A two-dimensional donor in a three-quarter disc with a harmonic potential: Temple and Lehmann bounds

In effective atomic units, H = −½∇² − 1/r + 0.125r² acts in the 2D continuum region r < 1.5, 0 < φ < 3π/2, with ψ = 0 at r = 1.5 and ψ = 0 on the flat part of the boundary. The wave function is regular at r = 0. Enclose E, the lowest level with the angular factor sin(2φ/3). Levels are counted within that sector.

Bounds, including intermediate ones, are rounded outwards (lower ones down, upper ones up). Gaps and percentages come from the printed numbers.

If E < ρ ≤ E₂, the second level, then (H − E)(H − ρ) ≥ 0. That gives Temple's E ≥ ⟨H⟩ − variance/(ρ − ⟨H⟩) whenever ⟨H⟩ < ρ. The term 0.125r² is at least 0. Removing the wall at r = 1.5 lowers every level, to the Coulomb level n = 2/3 + 3/2 = 13/6, so E₂ ≥ −1²/(2·(13/6)²) ≥ −0.1066. A share 0.2 of the kinetic energy holds −1/r above its level n = 7/6, −(18/49)/0.2. The other 0.8 sees the empty cavity, whose second level exceeds 9.476, so E₂ ≥ 0.8·9.476 − (18/49)/0.2 ≥ 5.744. The tangent 1/r ≤ (55/288)/r² + 72/55 turns the empty cavity's Bessel order 2/3 into 1/4. That function's second positive zero exceeds 5.906, so E₂ ≥ 5.906²/4.5 − 72/55 ≥ 6.442. Rounding down, take ρ = 6.4.

The angular factor is an eigenfunction of the angular Laplacian with eigenvalue −4/9. Put r = 1.5x and write the radial function as r^(2/3) f(x). On 0 < x < 1,
  Hf = [−192x f″ − 448f′ − (576 − 243x³)f]/(864x).
The measure is x^(7/3) dx, and f needs f(1) = 0. The first three basis functions are
  f₁ = 1 − x,  Hf₁ = −(4/27)/x + 2/3 + (9/32)x² − (9/32)x³
  f₂ = x − x²,  Hf₂ = −(14/27)/x + 22/27 + (2/3)x + (9/32)x³ − (9/32)x⁴
  f₃ = x² − x³,  Hf₃ = −40/27 + (20/9)x + (2/3)x² + (9/32)x⁴ − (9/32)x⁵
i, j | ⟨fᵢ, fⱼ⟩ | ⟨fᵢ, Hfⱼ⟩ | ⟨Hfᵢ, Hfⱼ⟩
1, 1 | 27/1040 | 4290991/146065920 | ≈0.0729117276
1, 2 | 27/1976 | 130697/6520800 | ≈0.101140078
2, 2 | 27/3344 | 3666623/182582400 | ≈0.172835958
1, 3 | 27/3344 | 2613263/182582400 | ≈0.107927623
2, 3 | 27/5225 | ≈0.0167408614 | ≈0.188162677
3, 3 | 27/7700 | ≈0.0154109529 | ≈0.229374102

Alone, f₁ has ⟨H⟩ ≈ 1.1316 and variance 1.528. Subtracting 1.528/5.268 ≈ 0.2901 gives E ≥ 0.841.
The 2×2 secular equation ε² − 9.20058ε + 8.21455 ≈ 0 has roots 1.0020 and 8.1987 (rounded up), so E ≤ 1.0020. Lehmann's vector, which maximizes the Temple bound, is near
  f = 17f₁ − 9f₂ = 17 − 26x + 9x²,
  Hf = (58/27)/x + 4 − 6x + (153/32)x² − (117/16)x³ + (81/32)x⁴,
with ⟨H⟩ ≈ 1.001941 and variance 0.03299. Subtracting 0.03299/5.398 ≈ 0.006112 gives E ≥ 0.99582.
The 3×3 secular equation ε³ − 30.3939ε² + 199.108ε − 169.867 ≈ 0 has roots 1.0011, 7.8920 and 21.501 (rounded up), so E ≤ 1.0011. Lehmann's vector is near
  f = 14f₁ − 5f₂ − 2f₃ = 14 − 19x + 3x² + 2x³,
  Hf = (14/27)/x + 74/9 − (70/9)x + (125/48)x² − (171/32)x³ + (27/32)x⁴ + (9/16)x⁵,
with ⟨H⟩ ≈ 1.00207 and variance 0.01105. Subtracting 0.01105/5.398 ≈ 0.00205 gives E ≥ 1.00002.

More polynomials close the gap, which is given relative to Δ = E₂ − E ≈ 6.58:
functions | Ritz upper | Temple with Ritz's vector | Lehmann lower | gap/Δ | seconds
1 | 1.14 | 0.84 | 0.84 | 0.046 | 0.001
2 | 1.0020 | 0.9958 | 0.9958 | 9.4e-4 | 0.002
3 | 1.00108 | 0.99845 | 1.00013 | 1.4e-4 | 0.003
4 | 1.0008736 | 1.0008706 | 1.0008719 | 2.6e-7 | 0.004
6 | 1.0008734490 | 1.0008734455 | 1.0008734475 | 2.3e-10 | 0.007

The lower bound that each floor gives, with three functions (the last is min Hψ/ψ for a polynomial with one node):
floor | ρ | Lehmann
free atom | −0.1066 | no bound
shared kinetic energy | 5.744 | 0.999779
inverse-square tangent | 6.442 | 1.000160
local energy | 7.58 | 1.000793
At ρ = 6.4, raising the lower bound from 1.00013 to 1.0008734475 closes 78% of the 3-function gap.

The sector's lowest level of H + g/r is concave in g, with slope ⟨1/r⟩. Local-energy bounds put it above 1.1715 at g = 0.1, above 0.8278 at g = −0.1 and below 1.0009 at g = 0. The two chords give 1.706 ≤ ⟨1/r⟩ ≤ 1.731.